Relaxation of a shock in a biased exclusion process with up to 2 particles a site

A particle hops from a site with a to a neighbour with b at rate u(a)v(b) times 16/17 to the right and 1/17 to the left, where u(1…2) = 3, 2 and v(0…1) = 2, 3. Detailed balance makes minus the generator similar to a symmetric H = Σhᵢ on the infinite chain. Bound Δ, the infimum of its positive spectrum over finite changes to the empty chain, the full chain and the kink that is empty on the left and full on the right.

All bounds are rounded outwards (lower ones down, upper ones up). The percentage width comes from the printed bounds, as does the percentage after “at least”, which is rounded down.

By occupations, minus the generator has these nonzero blocks on one bond:
01 10 (and 1 more with this spectrum): [[6,−6], [−96,96]]/17, eigenvalues 0, 6
02 11 20: [[4,−4,0], [−144,153,−9], [0,−64,64]]/17, characteristic polynomial x(289x² − 3757x + 9508), eigenvalues 0, 3.44, 9.56
The largest eigenvalue of any block is at most 48/5. The slowest blocks on two bonds are
001 010 100 (and 1 more with this spectrum): [[6,−6,0], [−96,102,−6], [0,−96,96]]/17, eigenvalues 0, 78/17, 126/17
002 011 020 101 110 200 (and 1 more with this spectrum): [[4,−4,0,0,0,0], [−144,159,−9,−6,0,0], [0,−64,68,0,−4,0], [0,−96,0,102,−6,0], [0,0,−144,−96,249,−9], [0,0,0,0,−64,64]]/17, eigenvalues 0, 3.28, 3.72, 5.53, 10.2, …
012 021 102 111 120 201 210: [[12,−6,−6,0,0,0,0], [−96,100,0,−4,0,0,0], [−96,0,100,−4,0,0,0], [0,−144,−144,306,−9,−9,0], [0,0,0,−64,70,0,−6], [0,0,0,−64,0,70,−6], [0,0,0,0,−96,−96,192]]/17, eigenvalues 0, 3.33, 70/17, 100/17, 6.29, …

Upper bounds. A lone particle or hole has the band w(1 − (8/17)cos k), with w = 6, so Δ ≤ 54/17. A kink's sector has exactly one zero mode, so by min–max the second level of any truncation is at least Δ. The configurations …0022…, …001122…, …0010122…, …002022…, …0012122… give [[4,−4,0,0,0], [−144,165,−6,−9,−6], [0,−96,114,0,0], [0,−64,0,72,0], [0,−96,0,0,114]]/17, whose lowest level is about 0.00449 and whose second is at most 3.84. A droplet, a few particles in the empty chain or holes in the full one, has no zero mode, so its first level counts. It is taken up to translation, at k = 0. Keeping more and more configurations, and leaving out sectors that repeat a last bound:
sector of | configurations kept | Δ ≤ | seconds, including any abandoned larger truncations
…0022… | 5, 19, 147 | 3.84, 3.19, 3.0300 | 0.6
…00122… | 6, 22, 164 | 4.83, 3.42, 3.20 | 0.9
…00200… | 3, 5, 9, 15, 31 | 3.27, 3.26, 3.26, 3.26, 3.26 | 0.05
…002100… | 8, 19, 53, 134, 526 | 3.66, 3.63, 3.63, 3.63, 3.63 | 1

Lower bounds. Let εₘ be the least nonzero level of m consecutive terms with open ends. Terms more than 1 apart commute, so their products are ≥ 0, and ‖h‖ ≤ 48/5. Squaring the block and adding its translates, as Knabe did, then gives Δ ≥ (mεₘ − 48/5)/(m − 1). Gosset and Mozgunov's weights j(m + 1 − j) on the terms give (28/27)(ε₆ − 36/35) at m = 6. More flexibly, a semidefinite program makes Σᵢⱼhᵢhⱼ/(m − |i − j|) − γΣhᵢ/m + Y⊗1 − 1⊗Y ≥ 0 on the block, where Y acts on the excited states of m − 1 terms, within each class of strings that they connect. Over all translates Y cancels and only distant products are missing, so H² ≥ γH and Δ ≥ γ.
m | largest matrix | εₘ ≥ | particles in it | Knabe | Gosset–Mozgunov | unknowns in Y | γ | seconds
2 | 7 | 3.278 | 2 | none | none | 5 | 2.84 | 0.03
3 | 19 | 3.160 | 4 | none | 7/18 | 57 | 3.008 | 0.07
4 | 51 | 3.118 | 4 | 0.957 | 1.42 | 513 | 3.0219 | 0.3
5 | 141 | 3.081 | 6 | 1.45 | 1.86 | 4355 | 3.0242 | 20
6 | 393 | 3.065 | 6 | 1.758 | 2.11 | – | not run | 0.5

What mattered at m = 4. Each version of that inequality is limited by a worst block state (uncertified), whose products at distance 0, 1, … add up to about the best γ, in units of its energy. With Y = 0 it has 10, 40, 40, 10% of its energy on successive terms (averaged over degenerate states), whereas Y forces equal shares.
version | % of its energy in the leading parts of h, by particles n on the bond | products by distance | γ
Y = 0 | n = 2: 70, n = 1: 15, n = 3: 15 | 4.496, −1.735, 0.006, 0.0001 | 2.76
no products beyond distance 1 | n = 2: 72, n = 1: 14, n = 3: 14 | 4.306, −1.301 | 3.005
full | n = 2: 64, n = 1: 18, n = 3: 18 | 4.487, −1.469, 0.004, 0.0001 | 3.0219

So 3.0242 ≤ Δ ≤ 3.0300, a width of 0.19% of the upper bound. The sector of …0022… therefore has a level at least 4.6% below the lone particle's and hole's bands.